Building the Kantorovich potential of three electrons on 10 sites of a square lattice

A finite lattice model has three electrons, at most one per site. The sites are A (1,0), B (2,0), C (0,1), D (1,1), E (2,1), F (3,1), G (0,2), H (1,2), J (2,2), K (3,2):

    A B
  C D E F
  G H J K

The softened Coulomb pair energy 500/√(r² + 4) is rounded to w = 224, 204, 177, 167, 144, 139, 134 at squared distances r² = 1, 2, 4, 5, 8, 9, 10. The mean occupations are ρ = A 0.2, B 0.2, C 0.3, D 0.3, E 0.3, F 0.2, G 0.3, H 0.7, J 0.3, K 0.2. A plan is a mixture of configurations (lists of occupied sites) with these means, and V is the least mean repulsion of any plan. No quantum state with these occupations has less.

The pair energies are
    B   C   D   E   F   G   H   J   K
A 224 204 224 204 167 167 177 167 144
B     167 204 224 204 144 167 177 167
C         224 177 139 224 204 167 134
D             224 177 204 224 204 167
E                 224 167 204 224 204
F                     134 167 204 224
G                         224 177 139
H                             224 177
J                                 224

Given any potential u on the sites, call a configuration's repulsion minus its sum of u its net energy. If c is the lowest of the 120 net energies, averaging gives V ≥ c + Σ u_i ρ_i. Start from the Hartree potential Σ_{j≠i} w_ij ρ_j, rounded: u = A 521, B 511, C 509, D 568, E 552, F 499, G 505, H 462, J 543, K 491. The lowest is AGK, with c = 450 − 521 − 505 − 491 = −1067, so V ≥ −1067 + 1530.9 = 463.9.

If every lowest configuration has at most k electrons in a set S, but ρ(S) > k, raising u on S by δ gains δ(ρ(S) − k), until a fuller configuration ties. Each step scans many sets for an S with a large gain. It lists the configurations that are lowest, then one that ties with them soonest and its present net energy. A site written twice counts double, and is raised by 2δ.
1. S = H has ρ = 0.7 but gets none from AGK. AHK has 1 there, at 498 − 521 − 462 − 491 = −976, so δ = 91. Now u = (521, 511, 509, 568, 552, 499, 505, 553, 543, 491), c = −1067, V ≥ 527.6.
2. S = CDEHJ has ρ = 1.9 but gets at most 1 from AGK, AHK. BCJ has 2 there, at 511 − 511 − 509 − 543 = −1052, so δ = 15. Now u = (521, 511, 524, 583, 567, 499, 505, 568, 558, 491), c = −1082, V ≥ 541.1.
3. S = BEGH has ρ = 1.5 but gets 1 from AHK, BCJ, DFH. BGJ has 2 there, at 498 − 511 − 505 − 558 = −1076, so δ = 6. Now u = (521, 517, 524, 583, 573, 499, 511, 574, 558, 491), c = −1088, V ≥ 544.1.
4. S = ACDG has ρ = 1.1 but gets 1 from AHK, BCJ, BGJ, DFH. AGJ has 2 there, at 511 − 521 − 511 − 558 = −1079, so δ = 9. Now u = (530, 517, 533, 592, 573, 499, 520, 574, 558, 491), c = −1097, V ≥ 545.
5. S = EGH has ρ = 1.3 but gets at most 1 from AGJ, AHK, BCJ, BGJ, DFH. CEH has 2 there, at 585 − 533 − 573 − 574 = −1095, so δ = 2. Now u = (530, 517, 533, 592, 575, 499, 522, 576, 558, 491), c = −1099, V ≥ 545.6.
6. S = CDGHJK has ρ = 2.1 but gets 2 from AGJ, AHK, BGJ, CEH, DFH. DGK has 3 there, at 510 − 592 − 522 − 491 = −1095, so δ = 4. Now u = (530, 517, 537, 596, 575, 499, 526, 580, 562, 495), c = −1107, V ≥ 546.
7. S = CDGHHJJK has ρ = 3.1 but gets 3 from AGJ, AHK, BGJ, CEH, DFH, DGK. AHJ has 4 there, at 568 − 530 − 580 − 562 = −1104, so δ = 3. Now u = (530, 517, 540, 599, 575, 499, 529, 586, 568, 498), c = −1116, V ≥ 546.3.

The lowest configurations can now be mixed into ρ, and such a plan attains the bound:
probability | configuration | repulsion | sum of u
0.3 | CEH | 177 + 204 + 204 = 585 | 1701
0.2 | BGJ | 144 + 177 + 177 = 498 | 1614
0.2 | DFH | 177 + 224 + 167 = 568 | 1684
0.1 | AHJ | 177 + 167 + 224 = 568 | 1684
0.1 | AHK | 177 + 144 + 177 = 498 | 1614
0.1 | DGK | 204 + 167 + 139 = 510 | 1626
Hence V = 0.3·585 + 0.2·498 + 0.2·568 + 0.1·568 + 0.1·498 + 0.1·510 = 546.3, which is 218.98 below the mean field, Σ_{i<j} w_ij ρ_i ρ_j = 765.28. Relative to that 218.98, the gap was 38% initially, 2.4% after step 2, 0.59% after step 4 and 0.14% after step 6.

A state with this density exceeds V by its mean net energy above c. The next configurations are CEJ (1 above), CFH (1 above), DHK (1 above), BCJ (2 above), CDJ (4 above) and CDK (4 above), which ties with one other. So any state with this density, quantum or classical, whose repulsion is at most 546.4 has at least 90% of its probability on the seven lowest ones.